Ising model on the close-packed bilayer, with J₁, J₁′ and h

The infinite close-packed bilayer consists of the integer points (x, y, z) with z = 0 or 1 and x − y ≡ z mod 3, with metric R² = x² + xy + y² + 2z². Each site has a spin σ = ±1, and H = Σ J σᵢσⱼ − Σ h σᵢ, counting each pair once, with couplings labelled by symmetry class.

class | R² | example | pairs per site
1 | 3 | (0,0,0) to (1,1,0), Δz = 0 | 3
1′ | 3 | (0,0,0) to (1,0,1), Δz = ±1 | 3/2

Bound the ground-state energy per site, E₀, for (J₁, J₁′, h) = (3, 2, 17), (2, 1, 1), (3, −1, 3), (3, −3, 1) and (3, −3, 16).

With spatial averages M = ⟨σ⟩ and C = ⟨σᵢσⱼ⟩, the energy per site is E = 3J₁C₁ + (3/2)J₁′C₁′ − hM. An inequality that holds in every state of a small cluster can be averaged over all the cluster's symmetry images. That makes it a linear constraint on these moments in any configuration, periodic or not. Below, a, b, c, … are the values on a cluster's sites, in order, and brackets give the classes of their pairs. Each step adds a constraint that the last optimum violates, and minimizes E again. The steps were picked from a wider search, with the final certificate known.

For (3, 2, 17), E = −17M + 9C₁ + 3C₁′. Term by term, E ≥ −29 at the moments (M, C₁, C₁′) = (1, −1, −1).
On the pair a (0,0,0), b (1,1,0) [in class 1], L₁ = ⟨(1−a)(1−b)⟩ = 1 − 2M + C₁ ≥ 0. It was −2 at the last optimum; now linear programming gives E ≥ −12 at (0, −1, −1).
On the equilateral triangle a (0,0,0), b (1,1,0), c (1,0,1) [ab in class 1; ac, bc in 1′], ⟨(a+b+c)²⟩ = 3 + 2C₁ + 4C₁′ ≥ 1, as the sum is odd, so L₂ = 1 + C₁ + 2C₁′ ≥ 0. It was −2; now E ≥ −11 at (1, 1, −1).
On (0,0,0), (1,0,1) [in class 1′], L₃ = ⟨(1−a)(1−b)⟩ = 1 − 2M + C₁′ ≥ 0. It was −2; now E ≥ −29/3 at (1/3, −1/3, −1/3).
On the regular tetrahedron a (2,−1,0), b (0,0,0), c (1,1,0), d (1,0,1) [ab, ac, bc in 1; ad, bd, cd in 1′], ⟨(a+b+c+d−1)²⟩ = 5 − 8M + 6C₁ + 6C₁′ ≥ 1, so L₄ = 2 − 4M + 3C₁ + 3C₁′ ≥ 0. It was −4/3; now E ≥ −17/2 at (1/2, 0, 0).
The certificate is E + 17/2 = (51/8)L₁ + (3/8)L₃ + (7/8)L₄, in which no term is negative. From above, a search of periodic cells suggests σ = −1 only at (0,0,0), (0,2,1), with periods (2,2,0), (−2,4,0) (8-site cell). Per cell 12 of 24 and 6 of 12 pairs are antiparallel, which matches the optimum, so E₀ = −17/2.
Relative to the ordering energy (a uniformly random configuration’s energy minus this one’s), 17/2, the gap went 241%, 41%, 29%, 14%, 0, and dropping one constraint reopens it to 100% (L₁), 5.9% (L₃) or 14% (L₄). For general couplings the multipliers are (6J₁ − 9J₁′ + 3h)/8 on L₁, (3J₁′ + 3h − 18J₁)/8 on L₃ and (6J₁ + 3J₁′ − h)/8 on L₄. Varying h alone, the proof holds for 16 ≤ h ≤ 24. Below 16 the structure is beaten by σ = −1 only where y ≡ 0 mod 3 (6-site cell), with moments (1/3, −1/3, 1/9). Above 24 it is beaten by σ = +1 everywhere, with moments (1, 1, 1).

For (2, 1, 1), E = −M + 6C₁ + (3/2)C₁′. With L₁ to L₄, E ≥ −23/4 at (−1/4, −1, 0).
On (0,0,0), (1,1,0), (−1,2,0) [all pairs in class 1], (a+b+c)² ≥ 1 gives L₅ = 1 + 3C₁ ≥ 0. It was −2; now E ≥ −5/2 at (0, −1/3, −1/3).
The certificate is E + 5/2 = (3/8)L₂ + (1/4)L₄ + (13/8)L₅. Take σ = −1 only where x + y ≡ 0 mod 2 (4-site cell). Per cell 8 of 12 and 4 of 6 pairs are antiparallel, which matches the optimum, so E₀ = −5/2.
Relative to the ordering energy, 5/2, the gap went 130%, 0, and dropping one constraint reopens it to 20% (L₂), 13% (L₄) or 130% (L₅). As C₁′ = −1/3 + (1/2)L₂ − (1/6)L₅, any configuration within ε of E₀ has −1/3 − (4/39)ε ≤ C₁′ ≤ −1/3 + (4/3)ε.

For (3, −1, 3), E = −3M + 9C₁ − (3/2)C₁′. With L₁ to L₅, E ≥ −11/2 at (1/3, −1/3, 1).
On the sites of L₂, (a+b−c)² ≥ 1 gives L₆ = 1 + C₁ − 2C₁′ ≥ 0. It was −4/3; now E ≥ −9/2 at (1/3, −1/3, 1/3).
On the sites of L₄, ⟨(a+b+c−d−1)²⟩ = 5 − 4M + 6C₁ − 6C₁′ ≥ 1, so L₇ = 2 − 2M + 3C₁ − 3C₁′ ≥ 0. It was −2/3; now E ≥ −25/6 at (1/3, −1/3, 1/9).
The certificate is E + 25/6 = (1/3)L₄ + (11/6)L₅ + (5/6)L₇. Take σ = −1 only where y ≡ 0 mod 3 (6-site cell). Per cell 12 of 18 and 4 of 9 pairs are antiparallel, which matches the optimum, so E₀ = −25/6.
Relative to the ordering energy, 25/6, the gap went 32%, 8.0%, 0, and dropping one constraint reopens it to 80% (L₅) or 8.0% (L₇). Dropping just L₄ costs nothing. The simpler choice of σ = −1 only where x + y + z ≡ 0 mod 2 (4-site cell) has moments (0, −1/3, 1/3), so the certificate's nonzero term is L₄ = 2, and it lies (1/3)·2 = 2/3 above the lower bound.

For (3, −3, 1), E = −M + 9C₁ − (9/2)C₁′. With L₁ to L₇, E ≥ −9/2 at (0, −1/3, 1/3).
The certificate is E + 9/2 = 2L₅ + (3/2)L₆ + (1/2)L₇. Take σ = −1 only where x + y + z ≡ 0 mod 2 (4-site cell). Per cell 8 of 12 and 2 of 6 pairs are antiparallel, which matches the optimum, so E₀ = −9/2.
Relative to the ordering energy, 9/2, dropping one constraint reopens the gap to 89% (L₅), 44% (L₆) or 7.4% (L₇). The simpler choice of σ = +1 everywhere has moments (1, 1, 1), so the certificate's nonzero term is L₅ = 4, and it lies 2·4 = 8 above the lower bound.

For (3, −3, 16), E = −16M + 9C₁ − (9/2)C₁′. With L₁ to L₇, E ≥ −23/2 at (1, 1, 1).
The certificate is E + 23/2 = (9/2)L₁ + (3/2)L₇ + 4(1 − M). Take σ = +1 everywhere. Per cell 0 of 6 and 0 of 3 pairs are antiparallel, which matches the optimum, so E₀ = −23/2.
For general couplings the multipliers are (6J₁ + 3J₁′)/2 on L₁, −J₁′/2 on L₇ and h − 6J₁ − 2J₁′ on (1 − M). Varying h alone, the proof holds for h ≥ 12. Below 12 the structure is beaten by σ = −1 only where y ≡ 0 mod 3 (6-site cell), with moments (1/3, −1/3, 1/9).

The searches whose results were kept took under 0.01 s, with candidate clusters and inequalities already listed.